Weighted Anderson clusters for a spin-(½, 1, 1, ½) Heisenberg strip with four sites, one triangle and one hexagon per cell

Each cell n ∈ ℤ has spins aₙ, bₙ, cₙ and dₙ of lengths ½, 1, 1 and ½ (ħ = 1), and

H = Σₙ [aₙ·bₙ + 2 aₙ·cₙ + aₙ·aₙ₊₁ + 0.75 (bₙ·cₙ + dₙ·dₙ₊₁) + cₙ·dₙ].

Bound the ground-state energy per cell, e, by sharing each coupling among its copies in a finite cluster, equally and then optimally.

Gaps come from the printed, rounded bounds.

If the translates of K add up to H, then e is at least K's lowest level. All bounds are verified and rounded outwards. On the consecutive sites d₁, a₂, b₂, c₂, d₂, a₃ (written d₁…a₃), equal shares give

K = a₂·b₂ + 2 a₂·c₂ + a₂·a₃ + (3/4) (b₂·c₂ + d₁·d₂) + c₂·d₂.

The sectors of K begin at −3.738 for total spin 0 (6 multiplets), −3.658 for 1 (13), −3.215 for 2 (11), −1.335 for 3 (5) and 3.1875 for 4 (1). So e ≥ −3.738.

On c₁…a₃, equal shares give

K = a₂·b₂ + 2 a₂·c₂ + a₂·a₃ + (3/4) (b₂·c₂ + d₁·d₂) + (1/2) (c₁·d₁ + c₂·d₂).

The lowest sectors of K begin at −3.662 for total spin 0 (13 multiplets), −3.7465 for 1 (30), −3.593 for 2 (29) and −2.632 for 3 (17). So e ≥ −3.747.

The lowest multiplet has ⟨c₁·d₁⟩ = −0.81 and ⟨c₂·d₂⟩ = −0.53. To first order, moving part of a positive coupling to a copy with a higher mean raises the level. Optimizing and rounding gives

K = a₂·b₂ + 2 a₂·c₂ + a₂·a₃ + 0.75 b₂·c₂ + 0.25 c₁·d₁ + 0.75 c₂·d₂ + 0.75 d₁·d₂.

The lowest sectors of K begin at −3.623 for total spin 0, −3.6994 for 1, −3.554 for 2 and −2.886 for 3. So e ≥ −3.700. This cluster's −3.696 in the table below uses the shares before rounding.

Matrix-product states of bond dimension χ give e ≤ −3.187 (χ = 2), −3.354 (χ = 4), −3.425 (χ = 8), −3.432 (χ = 16) and −3.434 (χ = 32 to 48). For 9 of the 15 clusters tried, picked by their results, the table has the lower bound with equal shares, that level's total spin, and the bound with optimized shares. A gap is the distance to −3.434 as a fraction of |e| ≈ 3.434.

cluster | spins | states | equal shares | total spin | gap | optimized | gap | time
d₁…a₃ | 6 | 144 | −3.738 | 0 | 8.9% | −3.738 | 8.9% | 0.02 s
c₁…a₃ | 7 | 432 | −3.747 | 1 | 9.1% | −3.696 | 7.6% | 0.04 s
a₁…d₂ | 8 | 1296 | −3.649 | 0 | 6.3% | −3.649 | 6.3% | 0.03 s
a₁…a₃ | 9 | 2592 | −3.611 | ½ | 5.2% | −3.584 | 4.4% | 0.2 s
d₁…d₃ | 9 | 2592 | −3.582 | ½ | 4.3% | −3.569 | 3.9% | 0.2 s
b₁…b₃ | 9 | 3888 | −4.484 | 1 | 31% | −3.694 | 7.6% | 0.3 s
c₁…c₃ | 9 | 3888 | −3.720 | 1 | 8.3% | −3.632 | 5.8% | 0.3 s
d₁…a₄ | 10 | 5184 | −3.586 | 0 | 4.4% | −3.532 | 2.9% | 0.4 s
c₁…a₄ | 11 | 15552 | −3.622 | 1 | 5.5% | −3.521 | 2.5% | 2 s

So −3.521 ≤ e ≤ −3.434. The lower bound comes from the row c₁…a₄, whose shares are listed below. The cluster b₁…b₃, which cuts a₁·b₁, a₁·c₁, a₁·a₂, d₀·d₁ on the left and a₃·c₃, a₃·a₄, b₃·c₃, d₂·d₃ on the right, leaves an optimized gap of 0.260, which is 1.9 times the 0.135 of d₁…d₃, which cuts a₁·a₂, c₁·d₁, d₀·d₁ on the left and a₃·a₄, d₃·d₄ on the right. On d₁…d₃ optimizing gains 0.013. With the rest kept equal, reweighting aₙ·bₙ and cₙ·dₙ alone recovers 86% of the unrounded gain; aₙ·cₙ alone, under 0.1%; bₙ·cₙ and dₙ·dₙ₊₁ alone, 89% (separate gains need not add up).

On c₁…a₄, the rounded shares below, listed from left to right, prove e ≥ −3.521. At the optimum, some state of the lowest level gives all copies of a term one mean. The means are uncertified.

term | copies' means at equal shares | new shares | common mean at the optimum | trial state
aₙ·bₙ | 0.30, 0.41 | 0.46, 0.54 | 0.342 | 0.315
aₙ·cₙ | −0.97, −0.85 | 0.83, 1.17 | −0.909 | −0.926
aₙ·aₙ₊₁ | −0.14, −0.36 | 0.66, 0.34 | −0.214 | −0.156
bₙ·cₙ | −1.20, −1.42 | 0.38, 0.37 | −1.214 | −1.144
cₙ·dₙ | −0.92, −0.48, −0.57 | 0.05, 0.55, 0.4 | −0.645 | −0.662
dₙ·dₙ₊₁ | −0.27, −0.46 | 0.32, 0.43 | −0.365 | −0.296

With coupling J on bₙ·cₙ and dₙ·dₙ₊₁, the cluster c₁…a₃ has these rounded best shares. The upper bounds use χ ≤ 16.

J | equal-share bound | shares of cₙ·dₙ | e ≥ | e ≤
0.375 | −3.251 | 0.05, 0.95 | −3.240 | −3.148
1.125 | −4.510 | 0.25, 0.75 | −4.479 | −4.053
1.5 | −5.387 | 0.25, 0.75 | −5.368 | −4.771
2.25 | −7.280 | 0.3, 0.7 | −7.269 | −6.362